Do 5dσ and 5fσ cross in FH⁹⁺?

An electron in ℝ³ has H = −½Δ − 9/r_A − 1/r_B in atomic units, with A and B fixed R apart. In ξ = (r_A+r_B)/R and η = (r_B−r_A)/R, the level 5dσ has axial angular momentum m = 0, 2 nodes in ξ and 2 nodes in η, and 5fσ has m = 0, one node in ξ and 3 nodes in η (the names are those of the united atom). Are their energies E(R) ever equal?

Bounds are rounded outwards (lower ones down, upper ones up). The column "apart by at least" and the percentage come from the printed bounds.

5dσ starts from charge 10's 5d as −2 − (24/175)R². 3sσ, 4pσ and 5dσ never cross, so at large R they end at −9/2 (n = 3 on A), −81/32 (n = 4 on A) and −81/50 (n = 5 on A), 5dσ with parabolic numbers n₁ = 2, n₂ = 2. There it is about −81/50 − 1/R.
5fσ starts from charge 10's 5f as −2 − (8/175)R². 2sσ, 3pσ, 4dσ and 5fσ never cross, so at large R they end at −81/8 (n = 2 on A), −9/2 (n = 3 on A), −81/32 (n = 4 on A) and −81/50 (n = 5 on A), 5fσ with parabolic numbers n₁ = 1, n₂ = 3. There it is about −81/50 − 1/R − 5/(3R²).
These series put 5dσ lower at small R and 5fσ lower at large R.

With E = −2p²/R², 2r_Ar_B(H−E) is the sum of X = −∂(ξ²−1)∂ + p²(ξ²−1) − 10Rξ on ξ > 1 and Y = −∂(1−η²)∂ + p²(1−η²) − 8Rη on |η| < 1. 5dσ pairs X's third eigenvalue α with Y's third β, and 5fσ the second with the fourth. As α + β grows with p and vanishes at the level, a level is above a trial energy exactly when its α + β > 0 there. On Laguerre and Legendre series, X and Y are diagonal plus a sum of squares. Dropping the squares beyond a cut gives exact floors under α and β, and zeroing the coefficients beyond it gives ceilings.
At R = 0.9 and p = 0.915, 5dσ has α ≤ −7.74 and β ≤ 7.64, so α + β ≤ −0.1; 5fσ has α ≥ −12.85 and β ≥ 12.99, so α + β ≥ 0.14. So 5dσ < −2(0.915/0.9)² < 5fσ.
At R = 1.5 and p = 1.53, 5dσ has α ≥ −9.1 and β ≥ 9.6, so α + β ≥ 0.5; 5fσ has α ≤ −15.2 and β ≤ 14.9, so α + β ≤ −0.3. So 5fσ < −2(1.53/1.5)² < 5dσ.
Hence they cross between 0.9 and 1.5. At 1.5, cuts at N Laguerre and L Legendre terms give:
N | L | 5fσ | 5dσ | apart by at least | time
4 | 5 | [−2.38, −2.04] | [−2.15, −1.96] | overlap | 6 ms
4 | 7 | [−2.163, −2.145] | [−2.026, −1.996] | 0.119 | 5 ms
5 | 9 | [−2.151, −2.150] | [−2.022, −2.021] | 0.128 | 5 ms

Bisecting [0.9, 1.5], with cuts that enclose each level to 1/30 of their difference before rounding:
R | 5dσ | 5fσ | lower | N, L (each the larger of the two levels')
1.2 | [−2.063, −2.061] | [−2.096, −2.095] | 5fσ | 5, 8
1 | [−2.083, −2.082] | [−2.062, −2.061] | 5dσ | 5, 8
1.1 | [−2.0736, −2.0734] | [−2.0777, −2.0775] | 5fσ | 5, 8
1.05 | [−2.0785, −2.0782] | [−2.0692, −2.0691] | 5dσ | 5, 8
1.08 | [−2.0756, −2.0754] | [−2.0742, −2.0741] | 5dσ | 5, 8
1.09 | [−2.0746, −2.0744] | [−2.0759, −2.0758] | 5fσ | 5, 9
1.085 | [−2.075013, −2.075012] | [−2.075000, −2.074999] | 5dσ | 7, 10
1.088 | [−2.07473, −2.07469] | [−2.07552, −2.07551] | 5fσ | 5, 9
A crossing lies in [1.085, 1.088], a range of 0.28%. The product RE falls as R grows, by the virial theorem, so the energy there is between 1.088×(−2.0748)/1.085 ≥ −2.081 and 1.085×(−2.075)/1.088 ≤ −2.069, using long cuts for 5dσ's floor at 1.088 and its ceiling at 1.085.

There, uncertified, 5dσ has kinetic energy 1.97, ⟨ξ⟩ = 2.60 and ⟨η⟩ = −0.27 in its eigenfunctions of X and Y, and 5fσ has 2.26, 2.92 and −0.22, so the slopes differ by 0.29/1.09 ≈ 0.27. Both have m = 0, yet the non-crossing rule fails, because α is a further conserved quantity: about −8.25 for 5dσ and −13.5 for 5fσ.

Since RE falls, on a stretch [x, y] the difference 5dσ − 5fσ is at least (y × 5dσ's floor at y − x × 5fσ's ceiling at x)/y:
on [2.27, 2.5], (2.27×2.15 − 2.5×1.92)/2.5 ≥ 0.0322;
on [2.06, 2.27], (2.06×2.17 − 2.27×1.94)/2.27 ≥ 0.0292;
on [1.89, 2.06], (1.89×2.18 − 2.06×1.96)/2.06 ≥ 0.0400;
on [1.75, 1.89], (1.75×2.17 − 1.89×1.98)/1.89 ≥ 0.0292;
on [1.64, 1.75], (1.64×2.16 − 1.75×1.99)/1.75 ≥ 0.0342;
on [1.547, 1.64], (1.547×2.15 − 1.64×2.01)/1.64 ≥ 0.0180;
on [1.5, 1.547], (1.5×2.15 − 1.547×2.02)/1.547 ≥ 0.0646.
That excludes a crossing from 1.5 to 2.5.